Anisotropic chiral Rabi model with a cross-Kerr term: lowest level of a sector

A doublet (σz = ±1, σ₊ = σ₋† = |↑⟩⟨↓|) couples to untruncated oscillators a and b. In units of a's quantum,
H = a†a + b†b + 0.25a†a b†b + 0.6(aσ₊ + a†σ₋) + (b†σ₊ + bσ₋).
Enclose the lowest energy E among the states that H connects to |0,0,↑⟩ (no quanta in a, none in b).

Bounds are rounded outwards (lower ones down, upper ones up). Gaps, misses and percentage errors come from the printed numbers.

bσ₋ annihilates |0,0,↑⟩, and a†σ₋ and b†σ₊ alternately generate |0,0,↑⟩, |1,0,↓⟩, |1,1,↑⟩, |2,1,↓⟩, |2,2,↑⟩, …. In this chain d(n) = ⟨n|H|n⟩ and β(n) = ⟨n−1|H|n⟩², counting sites from 0.
|j,j,↑⟩: d(2j) = j + j + 0.25j² = 0.25j² + 2j, β(2j) = j.
|j+1,j,↓⟩: d(2j+1) = (j+1) + j + 0.25j(j+1) = 0.25j² + 2.25j + 1, β(2j+1) = 0.36(j+1).
Thus d = 0, 1, 2.25, 3.5, 5, 6.5, 8.25, 10, … and β = 0, 0.36, 1, 0.72, 2, 1.08, 3, 1.44, ….

For any weight q > 0, a link can lower the energy by at most qψ(n)² + (β/q)ψ(n−1)², by a completed square. So H ≥ diag R, with R(n) = d(n) − q(n) − β(n+1)/q(n+1) and q(0) = 0. The weights q(2j) = 2j and q(2j+1) = 0.9(j+1) give
R(2j) = 0.25j² + 2j − 2j − 0.4 = 0.25j² − 0.4,
R(2j+1) = 0.25j² + 2.25j + 1 − 0.9(j+1) − 0.5 = 0.25j² + 1.35j − 0.4.
So R = −0.4, −0.4, −0.15, 1.2, 0.6, … and E ≥ R(0) = −0.4.

Now keep sites 0 to 4 exact. For the tail, q(2j) = 2.5j and q(2j+1) = 1.6(j+1) give
R(2j) = 0.25j² + 2j − 2.5j − 0.225 = 0.25j² − 0.5j − 0.225,
R(2j+1) = 0.25j² + 2.25j + 1 − 1.6(j+1) − 0.4 = 0.25j² + 0.65j − 1.
Beyond site 4, R(n) ≥ R(6) = 0.525 ≥ x = −0.376, so there the pivots of H − x, eliminated inwards by p(n) = d(n) − x − β(n+1)/p(n+1), are at least q(n). From q(5) = 4.8, rounding down:
p(4): 5.376 − 1.08/4.8 → 5.151
p(3): 3.876 − 2/5.151 → 3.487
p(2): 2.626 − 0.72/3.487 → 2.419
p(1): 1.376 − 1/2.419 → 0.962
p(0): 0.376 − 0.36/0.962 → 0.001
All are positive, so E ≥ −0.376. The state ψ = (20, −12, 5, −1) has Σψ² = 570 and Σdψ² = 144 + 56.25 + 3.5 = 203.75, and the links subtract 2(240√0.36 + 60√1 + 5√0.72) ≥ 416.48, so ⟨H⟩ ≤ (203.75 − 416.48)/570 ≤ −0.373.

The coupling lowers the level by S = d(0) − E ≈ 0.375. Each row is a separate certificate, whose pivots keep more digits than the worked ones.
last site kept | lower (pivots) | upper (chain cut there) | gap/S | time
1 | −0.48 (tail) | −0.28 | 0.53 | 3 ms
2 | −0.3755 | −0.3659 | 0.026 | 3 ms
3 | −0.37463 | −0.37365 | 0.0026 | 3 ms
4 | −0.374595 | −0.374550 | 1.2e-4 | 4 ms
5 | −0.3745824 | −0.3745803 | 5.6e-6 | 3 ms
6 | −0.374582089 | −0.374582041 | 1.3e-7 | 4 ms
(tail): set by the least R further out.

The bound −0.4 misses by 6.8% of S, of which 63% is ⟨R⟩ − R(0) and 37% the dropped squares. Uncertified, ⟨a†a⟩ ≈ 0.318, ⟨b†b⟩ ≈ 0.0487 and ⟨σz⟩ ≈ 0.461.

Second-order perturbation theory about site 0 gives 0 − 0.36/1 ≈ −0.3600, which is too high by 3.9% of S. Fourth order adds (0.36/1²)(0.36/1 − 1/2.25) ≈ −0.0304, and the sum, −0.3904, is too low by 4.2% of S.

With the couplings scaled by λ, new round weights, and the miss and S taken from each row's upper bound:
λ | bound from the least R | E | its miss/S
0.25 | −0.02500 | [−0.02262, −0.02261] | 11%
0.5 | −0.10000 | [−0.09161, −0.09160] | 9.2%
1.5 | −1.025 | [−0.833, −0.832] | 23%
2 | −1.690 | [−1.418, −1.417] | 19%
3 | −3.500 | [−2.866, −2.865] | 22%